A sum of squares for two coupled anharmonic coordinates

(a) A particle in two dimensions has H = −∇² + V with V = y⁴/2 − xy²/2 + x²/2 (ħ²/2m = 1). E₀ is its lowest energy. Enclose E₀ between a sum of squares and a Gaussian.
(b) As in (a), with V = y⁴/2 − xy²/2 + 2x².
(c) As in (a), with V = y⁴/2 − xy²/2 + 9x².

Bounds are rounded outwards (lower ones down, upper ones up). Gaps and percentages come from the rounded numbers as printed.

(a) For any real vector field W, H = ΣAᵢ†Aᵢ + U with Aᵢ = ∂ᵢ + Wᵢ and U = V + div W − |W|². So E₀ ≥ min U.

W = (x/2, y/2) has div W = 1 and |W|² = x²/4 + y²/4, so
  U = y⁴/2 − xy²/2 + x²/4 − y²/4 + 1
    = (1/2)(y² − x/2 − 1/4)² + (1/8)(x − 1/2)² + 15/16
and E₀ ≥ 15/16 > 0.937.

W = (3x/5 − 1/5, 7y/10) has div W = 13/10 and |W|² = 9x²/25 + 49y²/100 − 6x/25 + 1/25, so
  U = y⁴/2 − xy²/2 + 7x²/50 − 49y²/100 + 6x/25 + 63/50
    = (1/2)(y² − x/2 − 1/2)² + (3/200)(x − 1/3)² + y²/100 + 17/15
and E₀ ≥ 17/15 > 1.133.

W = (−7y²/20 + 7x/10 + 1/100, 7y/10) has div W = 7/5 and |W|² = 49y⁴/400 − 49xy²/100 + 49x²/100 + 483y²/1000 + 7x/500 + 1/10000, so
  U = 151y⁴/400 − xy²/100 + x²/100 − 483y²/1000 − 7x/500 + 13999/10000
    = (151/400)(y² − 2x/151 − 483/755)² + (3/302)(x − 77/75)² + 4631/3750
and E₀ ≥ 4631/3750 > 1.234.

Upper bound. Let ψ² be Gaussian with variances (α, β) and mean (x₀, 0), so that its kinetic energy is 1/(4α) + 1/(4β). Here ⟨V⟩ = 3β²/2 − x₀β/2 + x₀²/2 + α/2. With α = 3/4, β = 1/2 and x₀ = 1/4, E₀ ≤ (1/3 + 1/2) + (3/8 − 1/16 + 13/32) = 149/96 < 1.553.

So 1.234 ≤ E₀ ≤ 1.553, a gap of 21% of the zero-point energy. Numerically (uncertified) E₀ ≈ 1.5110. On the same scale the lower bounds 0.937, 1.133 and 1.234 miss it by 38%, 25% and 18%, and the upper by 2.8%.

(b) W = (x, y) has div W = 2 and |W|² = x² + y², so
  U = y⁴/2 − xy²/2 + x² − y² + 2
    = (1/2)(y² − x/2 − 1)² + (7/8)(x − 2/7)² + 10/7
and E₀ ≥ 10/7 > 1.42.

W = (4x/3, 2y/3) has div W = 2 and |W|² = 16x²/9 + 4y²/9, so
  U = y⁴/2 − xy²/2 + 2x²/9 − 4y²/9 + 2
    = (1/2)(y² − x/2 − 4/9)² + (7/72)(x − 8/7)² + 1006/567
and E₀ ≥ 1006/567 > 1.77.

W = (27x/20 − 1/10, 3y/4) has div W = 21/10 and |W|² = 729x²/400 + 9y²/16 − 27x/100 + 1/100, so
  U = y⁴/2 − xy²/2 + 71x²/400 − 9y²/16 + 27x/100 + 209/100
    = (1/2)(y² − x/2 − 9/16)² + (21/400)(x − 3/28)² + 34607/17920
and E₀ ≥ 34607/17920 > 1.93.

W = (7x/5 − 7y²/40, 4y/5) has div W = 11/5 and |W|² = 49y⁴/1600 − 49xy²/100 + 49x²/25 + 16y²/25, so
  U = 751y⁴/1600 − xy²/100 + x²/25 − 16y²/25 + 11/5
    = (751/1600)(y² − 8x/751 − 520/751)² + (30/751)(x − 13/150)² + y²/100 + 1481/750
and E₀ ≥ 1481/750 > 1.97.

Upper bound. Here ⟨V⟩ = 3β²/2 − x₀β/2 + 2x₀² + 2α. With α = 2/5, β = 2/5 and x₀ = 0, E₀ ≤ (5/8 + 5/8) + (6/25 + 4/5) = 229/100 = 2.29.

So 1.97 ≤ E₀ ≤ 2.29, a gap of 14% of the zero-point energy. Numerically (uncertified) E₀ ≈ 2.245. On the same scale the lower bounds 1.42, 1.77, 1.93 and 1.97 miss it by 37%, 21%, 14% and 12%, and the upper by 2.0%.

(c) W = (x, y) has div W = 2 and |W|² = x² + y², so
  U = y⁴/2 − xy²/2 + 8x² − y² + 2
    = (1/2)(y² − x/2 − 1)² + (63/8)(x − 2/63)² + 94/63
and E₀ ≥ 94/63 > 1.492.

W = (29x/10, 7y/10) has div W = 18/5 and |W|² = 841x²/100 + 49y²/100, so
  U = y⁴/2 − xy²/2 + 59x²/100 − 49y²/100 + 18/5
    = (1/2)(y² − x/2 − 1/2)² + (93/200)(x − 25/93)² + y²/100 + 6401/1860
and E₀ ≥ 6401/1860 > 3.441.

W = (74x/25 − 13/250, 4y/5) has div W = 94/25 and |W|² = 5476x²/625 + 16y²/25 − 962x/3125 + 169/62500, so
  U = y⁴/2 − xy²/2 + 149x²/625 − 16y²/25 + 962x/3125 + 234831/62500
    = (1/2)(y² − x/2 − 13/20)² + (567/5000)(x − 143/1890)² + y²/100 + 5584/1575
and E₀ ≥ 5584/1575 > 3.545.

Upper bound. Here ⟨V⟩ = 3β²/2 − x₀β/2 + 9x₀² + 9α. With α = 1/6, β = 1/2 and x₀ = 0, E₀ ≤ (3/2 + 1/2) + (3/8 + 3/2) = 31/8 = 3.875.

So 3.545 ≤ E₀ ≤ 3.875, a gap of 8.6% of the zero-point energy. Numerically (uncertified) E₀ ≈ 3.8388. On the same scale the lower bounds 1.492, 3.441 and 3.545 miss it by 61%, 10% and 7.7%, and the upper by 0.94%.